A ladder of bounds on the lowest ¹Σ⁺ and ³Σ⁺ levels of He₅H⁹⁺ (line, R = 1.25 bohr)

Two electrons move in the continuum around fixed nuclei: He(1), He(2), He(3), H, He(4) and He(5) lie on a line in that order, with spacing R, where R = 1.25. In atomic units Ĥ = h₁ + h₂ + 1/r₁₂, with h = −∇²/2 − 2/r_He(1) − 2/r_He(2) − 2/r_He(3) − 1/r_H − 2/r_He(4) − 2/r_He(5). Energies omit the nuclear repulsion, 2·2/1.25 + 3·4/1.25 + 2·2/2.5 + 2·4/2.5 + 2/3.75 + 2·4/3.75 + 2·4/5 + 4/6.25 ≈ 22.507. The point group is C∞v, of whose rotations about the z axis only multiples of 45° are used to sort the states. In each of the sectors ¹Σ⁺ (totally symmetric) and ³Σ⁺, the levels are E₀ ≤ E₁ ≤ …, with each multiplet counted once. Enclose E₀.

Bounds are rounded outwards (lower ones and ρ down, upper ones up). Percentage gaps come from the printed numbers.

The simplest bound unites the centres. With the hydrogen-like g_A = −∇²/2 − 11/r_A, h = (2/11)g_He(1) + (2/11)g_He(2) + (2/11)g_He(3) + (1/11)g_H + (2/11)g_He(4) + (2/11)g_He(5), so dropping the repulsion and filling each g's shells gives at least −121 for singlets (1s²) and −75.625 for triplets (1s 2s). The states of h below −3.27 are counted by the eigenvalues above 1 of its Birman–Schwinger kernel. Expanding that in 2310 Sturmians, with a bound on the rest, shows that eigenvalue number 14 is at most 0.987, so there are only 13: 7×σ + 3×π. Gaussian orbitals |i⟩ approximate those, and 3×σ + 3×π more allow for correlation. Bounds on their residuals prove h ≥ Σ eᵢ|i⟩⟨i| − 3.27(1 − P), where P projects on all 22. These are the main ones used below, with their radius about the centre of charge, their mean inverse distance from each kind of centre (which shows where they sit) and their e:

orbital | √⟨r²⟩ | ⟨1/r_He(1)⟩ | ⟨1/r_He(2)⟩ | ⟨1/r_He(3)⟩ | ⟨1/r_H⟩ | ⟨1/r_He(4)⟩ | ⟨1/r_He(5)⟩ | e
1σ | 1.55 | 0.63 | 1.50 | 1.47 | 0.59 | 0.34 | 0.23 | −6.848
2σ | 2.14 | 0.28 | 0.41 | 0.47 | 0.83 | 1.72 | 0.87 | −6.250
3σ | 2.02 | 0.84 | 1.09 | 1.20 | 0.62 | 0.54 | 0.37 | −5.973
4σ | 2.56 | 0.73 | 0.52 | 0.53 | 0.81 | 0.65 | 0.98 | −5.093
5σ | 2.8 | 1.12 | 0.82 | 0.59 | 0.46 | 0.58 | 0.81 | −4.790

¹Σ⁺ has 10·11/2 (σ⊗σ) + 6·7/2 (π⊗π) = 76 configurations. ³Σ⁺ has 10·9/2 (σ⊗σ) + 6·5/2 (π⊗π) = 60 configurations. Without repulsion a configuration has its bare energy, the sum of its e. A state with an electron outside P is only known to lie above −6.848 − 3.27 = −10.118, a ceiling on every bound from these orbitals. Bazley's projection restores part of the repulsion: by Cauchy–Schwarz, 1/r₁₂ is at least the operator that is (Q r₁₂ Q)⁻¹ on a set Q of configurations and 0 elsewhere, so that replacement lowers every level.

Alone in Q, a configuration is lifted by 1/⟨r₁₂⟩, which is less than its true ⟨1/r₁₂⟩, while the others stay at their bare energies. The lowest few are:

sector | configuration | bare | ⟨r₁₂⟩ | bare + 1/⟨r₁₂⟩ | ⟨1/r₁₂⟩
¹Σ⁺ | (1σ)² | −6.848 − 6.848 = −13.696 | 1.228 | −12.88 | 1.11
¹Σ⁺ | 1σ 2σ | −6.848 − 6.250 = −13.098 | 3.002 | −12.76 | 0.455
¹Σ⁺ | 1σ 3σ | −6.848 − 5.973 = −12.821 | 1.476 | −12.14 | 1.13
¹Σ⁺ | (2σ)² | −6.250 − 6.250 = −12.500 | 1.611 | −11.88 | 1.02
¹Σ⁺ | 2σ 3σ | −6.250 − 5.973 = −12.223 | 2.598 | −11.84 | 0.650
³Σ⁺ | 1σ 2σ | −6.848 − 6.250 = −13.098 | 3.199 | −12.79 | 0.358
³Σ⁺ | 1σ 3σ | −6.848 − 5.973 = −12.821 | 2.051 | −12.33 | 0.590
³Σ⁺ | 2σ 3σ | −6.250 − 5.973 = −12.223 | 3.522 | −11.94 | 0.340
³Σ⁺ | 1σ 4σ | −6.848 − 5.093 = −11.941 | 2.896 | −11.60 | 0.444
³Σ⁺ | 1σ 5σ | −6.848 − 4.790 = −11.638 | 2.675 | −11.26 | 0.504

With Q made of all configurations of the lowest orbitals (67 s in all), each sector's first two levels are bounded as follows:

orbitals | size of Q in ¹Σ⁺ | E₀ ≥ | E₁ ≥ | size of Q in ³Σ⁺ | E₀ ≥ | E₁ ≥
1 | 1 | −13.098 | −12.882 | 0 | −13.098 | −12.821
2 | 3 | −12.893 | −12.821 | 1 | −12.821 | −12.786
3 | 6 | −12.869 | −12.730 | 3 | −12.777 | −12.301
4 | 10 | −12.865 | −12.713 | 6 | −12.771 | −12.288
7 | 16 | −12.853 | −12.707 | 10 | −12.771 | −12.272
13 | 34 | −12.844 | −12.699 | 24 | −12.770 | −12.264
17 | 55 | −12.834 | −12.690 | 42 | −12.770 | −12.256
22 | 76 | −12.831 | −12.686 | 60 | −12.769 | −12.255

For a normalized ψ of K symmetrized correlated Gaussians, λ = ⟨Ĥ⟩ is an upper bound and r = (Ĥ − λ)ψ is the residual. If λ < ρ ≤ E₁, then (Ĥ − E₀)(Ĥ − ρ) ≥ 0, which gives Temple's E₀ ≥ λ − ‖r‖²/(ρ − λ). Even with half its kinetic energy, h is certified to stay above −11.8. So with T the electrons' kinetic energy and any s > 0, Ĥ + c ≥ (T + s)/2 for c = 23.6 + s/2. Dividing the product by Ĥ + c discounts the residual's short wavelengths, and gives the weighted bound E₀ ≥ λ − μ(ρ + c)/(ρ − λ) for a certified μ ≥ 2⟨r|(T + s)⁻¹|r⟩. Both norms are rounded up far enough to cover the rounding of λ.

In ¹Σ⁺, Lehmann's matrix form of both bounds treats two Ritz functions together, which only needs ρ ≤ E₂. Bazley's bound on that level is −11.956. With ρ = −11.956, s = 5 and c = 26.1, the bounds on E₀ are:

K | λ₀ | λ₁ | unweighted bound | weighted bound | seconds
16 | −12.669 | −12.514 | −27.9 | −16.124 | 1.3
32 | −12.757 | −12.594 | −23.3 | −14.221 | 2.5
64 | −12.791 | −12.631 | −18.29 | −13.152 | 6.0
128 | −12.799 | −12.638 | −15.65 | −12.867 | 17
256 | −12.8011 | −12.640 | −13.96 | −12.8099 | 64

³Σ⁺ has ρ = −12.255, s = 5 and c = 26.1:

K | λ | ‖r‖² | μ | Temple's bound | weighted bound | seconds
4 | −12.401 | 10.6 | 0.383 | −85.1 | −48.721 | 0.3
8 | −12.579 | 7.95 | 0.206 | −37.2 | −21.382 | 0.5
16 | −12.692 | 6.72 | 0.0994 | −28.1 | −15.842 | 1.1
32 | −12.736 | 4.94 | 0.0382 | −23.1 | −13.836 | 2.3
64 | −12.752 | 2.60 | 0.00950 | −17.99 | −13.017 | 5.7
128 | −12.7557 | 1.29 | 0.00152 | −15.34 | −12.7978 | 16
256 | −12.75635 | 0.544 | 0.000179 | −13.85 | −12.76130 | 57

In the last row ρ − λ = 0.50135, so the weighted bound subtracts 0.000179·13.845/0.50135 ≤ 0.00495.

Here are the lower bounds together. In brackets is each one's gap to the best upper bound, relative to the ionization energy (the ion's ground energy, from a separate trial function, less this level's upper bound: −6.843 + 12.801 = 5.958 for ¹Σ⁺, −6.843 + 12.756 = 5.913 for ³Σ⁺).

method | ¹Σ⁺ | ³Σ⁺
united centres | −121 (1816%) | −75.625 (1063%)
bare | −13.696 (15%) | −13.098 (5.8%)
Bazley, one configuration | −13.098 (5.0%) | −12.821 (1.1%)
Bazley, 22 orbitals | −12.831 (0.50%) | −12.769 (0.21%)
Temple | −13.96 (19%) | −13.85 (18%)
weighted | −12.8099 (0.15%) | −12.76130 (0.084%)
E₀ ∈ | [−12.8099, −12.8011] | [−12.76130, −12.75635]

³Σ⁺ − ¹Σ⁺ is in [0.03980, 0.05355], and the first row whose bound on ³Σ⁺ proves that order is "Bazley, 22 orbitals". Adding at least 22.506 for the centres puts ¹Σ⁺ above 9.696, at least 13.696 above separated ground-state He⁺ + He⁺ + He²⁺ + He²⁺ + He²⁺ + H⁺ (−2 − 2 = −4). Adding at least 22.506 for the centres puts ³Σ⁺ above 9.744, at least 13.744 above separated ground-state He⁺ + He⁺ + He²⁺ + He²⁺ + He²⁺ + H⁺. The lowest triplet is ³Σ⁺, as the same methods give ³Π ≥ −10.464 and at least −10.118 in every other sector. The last trial functions have these means, which are not bounds (Σ runs over the electrons, and equivalent centres are averaged):

state | kinetic energy | r₁₂ | 1/r₁₂ | Σ1/r_He(1) | Σ1/r_He(2) | Σ1/r_He(3) | Σ1/r_H | Σ1/r_He(4) | Σ1/r_He(5)
¹Σ⁺ | 3.956 | 2.84 | 0.487 | 1.026 | 2.163 | 2.101 | 1.369 | 1.693 | 0.955
³Σ⁺ | 4.201 | 3.51 | 0.312 | 0.905 | 1.913 | 1.755 | 1.334 | 2.171 | 1.224